The vertical singlet–triplet gap of bromobenzene, by partitioning

Bromobenzene, C₆H₅Br, is the planar ring C(Br)–CH–CH–CH–CH–CH, numbered 1 to 6 in that order, with Br7 on C1. The ring atoms lie on a circle in the yz plane, with z pointing from its centre to C1 and numbers increasing from +z towards +y, and outside bonds are radial. Its bonds, and their symmetric copies, are C1–C2 = 1.40, C2–C3 = 1.40, C3–C4 = 1.40, C1–Br7 = 1.91 and C–H = 1.09 Å. Ĥ is the Coulomb Hamiltonian of 8 π electrons (68 more are frozen) in 7 orbitals: π₁² π₂² π₃² π₄² of Hartree–Fock (RHF) in cc-pVDZ, and the 3 virtual π combinations closest to the STO-3G space. Its rounded integrals define a finite-basis problem, not the continuum one. Energies are in mEh, with totals counted from E(RHF) = −2802.522 Eh. The Fock levels are π₁ −528 (24% on C1), π₂ −436 (67% on Br7), π₃ −350, π₄ −333 (26% on C4), π₅ 217, π₆ 224 and π₇ 445. Percentages are uncertified weights of orbitals on atoms and, below, of vectors in excitations i → a of the RHF determinant (only the largest are listed). The active orbitals are then relaxed to minimize the mean energy of the two states below (CASSCF), and keep their names.

Bound G = E(triplet) − E(singlet) between the lowest states of each spin in these orbitals (labels in C₂v), from growing sets of perturbatively selected configurations. Bounds are rounded outwards. Widths are taken from the printed bounds; other table entries, intermediate steps and diagnostics use unrounded values.

As an exception, the bounds on G come from the printed bounds on the two energies. The Ritz bound U is rounded up.

Each set starts from the heaviest configuration in its spin's lowest state, as found by an untimed diagonalization. The kept configurations give a Ritz bound U, with residual r. Replacing Ĥ's block among the others by anything smaller gives a lower bound, as a small Schur complement. Two choices are a flat floor q, and a scaled diagonal U + κ(D − U), with D each configuration's mean energy. The best q and κ are found from that whole block, and proved by Cholesky factorizations. For small r, the scaled bound is usually about U − e₂/κ, where e₂ = Σr²/(D − U) is the second-order correction.

The singlet (260 ¹A₁ states) starts from RHF's occupations. Its largest second-order terms are 14.9 (π₃ π₄ → π₅ π₆), 11.1 (π₃² → π₆²) and 6.98 (π₄² → π₅²). With a residual norm of 219.93 and q = 225, the flat bound is 113.59 − √(111.41² + 219.93²) ≈ −133.0.
kept | ms | U | ‖r‖ | q | flat bound | e₂ | κ | scaled bound | state that limits κ
1 | 13 | 2.2 | 220 | 225 | −133.0 | 67.3 | 0.33 | −127.3 | 14% π₁ → π₅
4 | 13 | −21.8 | 194 | 233 | −134.1 | 42.1 | 0.37 | −114.9 | 22% π₄² → π₅²
12 | 12 | −48.0 | 150 | 234 | −124.2 | 21.1 | 0.49 | −91.5 | 7.7% π₃² π₄² → π₅² π₆²
28 | 13 | −64.2 | 91.6 | 237 | −98.3 | 6.17 | 0.57 | −76.1 | 4.7% π₂ π₄² → π₅ π₆²
61 | 16 | −69.8 | 50.4 | 245 | −81.5 | 1.63 | 0.62 | −72.8 | 31% π₄ → π₅
117 | 23 | −71.45 | 25.0 | 254 | −74.10 | 0.351 | 0.66 | −72.03 | 11% π₁ π₂ π₄² → π₅² π₆²
With 61 kept, the scaled bound is 0.93 under the uncertified −71.868, and the flat one 9.6. Plain U − e₂ is no bound: with 1 kept it gives −65.1, above that −71.868.

The triplet (290 ³A₁ states) starts from π₄ → π₅. Left outside is a state that is 85% π₃ → π₆, too low for a useful κ. With a residual norm of 227.67 and q = 90, the flat bound is 140.33 − √(50.33² + 227.67²) ≈ −92.9.
kept | ms | U | ‖r‖ | q | flat bound | e₂ | κ | scaled bound | state that limits κ
1 | 8 | 190.7 | 228 | 90 | −92.9 | – | – | – | 85% π₃ → π₆
4 | 15 | 134.8 | 208 | 208 | −40.2 | 58.9 | 0.18 | −16.1 | 31% π₁ → π₅
16 | 16 | 102.6 | 161 | 219 | −28.6 | 28.0 | 0.26 | 11.2 | 29% π₃ π₄ → π₅ π₆
34 | 16 | 89.9 | 134 | 297 | 5.6 | 17.6 | 0.40 | 41.1 | 41% π₃ π₄ → π₅ π₆
66 | 19 | 74.0 | 83.9 | 303 | 33.5 | 5.78 | 0.43 | 57.8 | 41% π₃ π₄ → π₅ π₆
130 | 30 | 68.2 | 39.2 | 424 | 62.3 | 0.968 | 0.67 | 66.5 | 31% π₄ → π₇
With 66 kept, the scaled bound is 9.2 under the uncertified 66.995, and the flat one 33. Plain U − e₂ is no bound: with 4 kept it gives 75.9, above that 66.995. Ignoring the signs outside the kept 66, as Gershgorin's discs do, would cut κ from 0.43 to −0.28.

Factorizations show that no other symmetry of either spin in this space falls below its bound. Row by row, with the better lower bound, G lies in [−95.1, 318.0], [5.7, 249.7], [59.2, 194.1], [105.3, 166.0], [127.6, 146.8] and [137.95, 140.23]. The last is [3.753, 3.816] eV, with a width of 1.6% of the uncertified |G| = 138.9 mEh. In this space the singlet is lower, as row 2 is the first to show.